A spin-6 Bose gas with collision energies 1, 2, 5, 0, 6, 6, 8: bounds for all particle numbers

N bosons of spin f = 6 share one spatial mode, so each has 13 states. With n_F the number of pairs of total spin F = 0, 2, 4, 6, 8, 10, 12,
H = n₀ + 2 n₂ + 5 n₄ + 6 n₈ + 6 n₁₀ + 8 n₁₂.
Bound the ground-state energy E_N for every N, and the energy per pair e = lim 2E_N/N².

Bounds are rounded outwards (lower ones down, upper ones up), and the certificate's constant and x_F terms down. Pair fractions are rounded to sum to 1.

The energy per pair is linear in the fractions x_F of pairs with each F, and any condensate bounds it from above. In one Zeeman state the x_F are squared Clebsch–Gordan coefficients, and the energies are about 8 for |6⟩, 7.043 for |5⟩, 6.820 for |4⟩, 5.159 for |3⟩, 5.614 for |2⟩, 5.228 for |1⟩ and 5.076 for |0⟩. The lowest has x = (1/13, 14/143, 252/2431, 400/3553, 350/2717, 15876/96577, 30492/96577). Among all superpositions of two Zeeman states, the following have the two lowest interior minima. The state √p |3⟩ + √(1 − p) |−3⟩ has at most 5.1589 p² + 5.1589 (1 − p)² + 7.1112 p(1 − p), which is at most 4.358 at p = 1/2. The state √p |6⟩ + √(1 − p) |−3⟩ has at most 8 p² + 5.1589 (1 − p)² + 5.3934 p(1 − p), which is at most 4.379 at p = 0.317. Varying all 13 amplitudes gives e ≤ 3.713, with x ≈ (0.0769, 0, 0, 0.3746, 0, 0.3760, 0.1725).

For k = 1, …, 12, the rank-k multipole's square, N + 2 Σ R_k(F) n_F with the 6j symbol R_k(F) = 13{6 6 F; 6 6 k}, isn't negative. So G_k = Σ R_k(F) x_F ≥ −1/(N − 1), which tends to 0. Minimizing over the x_F under such conditions bounds e from below. Start from e ≥ 0 at x₆ = 1, and each time impose the violated one that gains most. Only the closest runners-up are named, and bounds come from the unrounded minima.
1. G₁ = (−42 x₀ − 39 x₂ − 32 x₄ − 21 x₆ − 6 x₈ + 13 x₁₀ + 36 x₁₂)/42 is −0.5 there. Imposing G₁ ≥ 0 gives e ≥ 2.947, at x₆ = 12/19 and x₁₂ = 7/19. In its place, G₅ (which was −0.17) would give 1.400, G₇ (which was −0.076) would give 0.362 and G₈ (which was −0.33) would give 0.248.
2. G₈ = (49742 x₀ − 23902 x₂ + 17461 x₄ − 16485 x₆ + 18657 x₈ + 6193 x₁₀ + 121 x₁₂)/49742 is −0.208 there. Imposing G₈ ≥ 0 gives e ≥ 3.513, at x₀ ≈ 0.143, x₆ ≈ 0.436 and x₁₂ ≈ 0.421. In its place, G₅ (which was −0.075) would give 3.211, G₄ (which was −0.092) would give 3.199 and G₇ (which was −0.044) would give 3.129.
3. G₅ = (−5236 x₀ − 578 x₂ + 2320 x₄ − 903 x₆ − 930 x₈ + 1749 x₁₀ + 484 x₁₂)/5236 is −0.179 there. Imposing G₅ ≥ 0 gives e ≥ 3.712, at x₀ ≈ 0.077, x₆ ≈ 0.375, x₁₀ ≈ 0.376 and x₁₂ ≈ 0.172. In its place, G₇ (which was −0.17) would give 3.712.
All 12 now hold. As Σ x_F = 1,
x₀ + 2 x₂ + 5 x₄ + 6 x₈ + 6 x₁₀ + 8 x₁₂ ≥ 3.7122 + 4.873 G₁ + 3.273 G₈ + 1.113 G₅ + 4.5083 x₂ + 3.3584 x₄ + 1.954 x₈,
so for every N, 3.7122 N(N − 1) − 9.259 N ≤ 2E_N ≤ 3.713 N(N − 1). This certificate is rounded.

Before rounding, the two sides agree within 10⁻⁵, so no condensate beats the best one found by more than that, while the mean over all pair states is 484/91. Unrounded, the best condensate has, for k ≤ 8, G₁ ≈ 0, G₂ ≈ 0, G₃ ≈ 0, G₄ ≈ 0, G₅ ≈ 0, G₆ ≈ 0.37, G₇ ≈ 0, G₈ ≈ 0.

At finite N, the bounds on E_N are:
N | ≥ (same certificate) | ≥ (linear program at this N) | ≤ (diagonalization) | ≤ (condensate)
4 | 3.7 | 5.8 | 12.3 | 22.3
5 | 13.9 | 15.2 | 22.9 | 37.2
6 | 27.9 | 28.8 | 36.9 | 55.7
8 | 66.9 | 66.9 | 80.6 | 104.0
9 | 91.9 | 91.9 | 107.3 | 133.7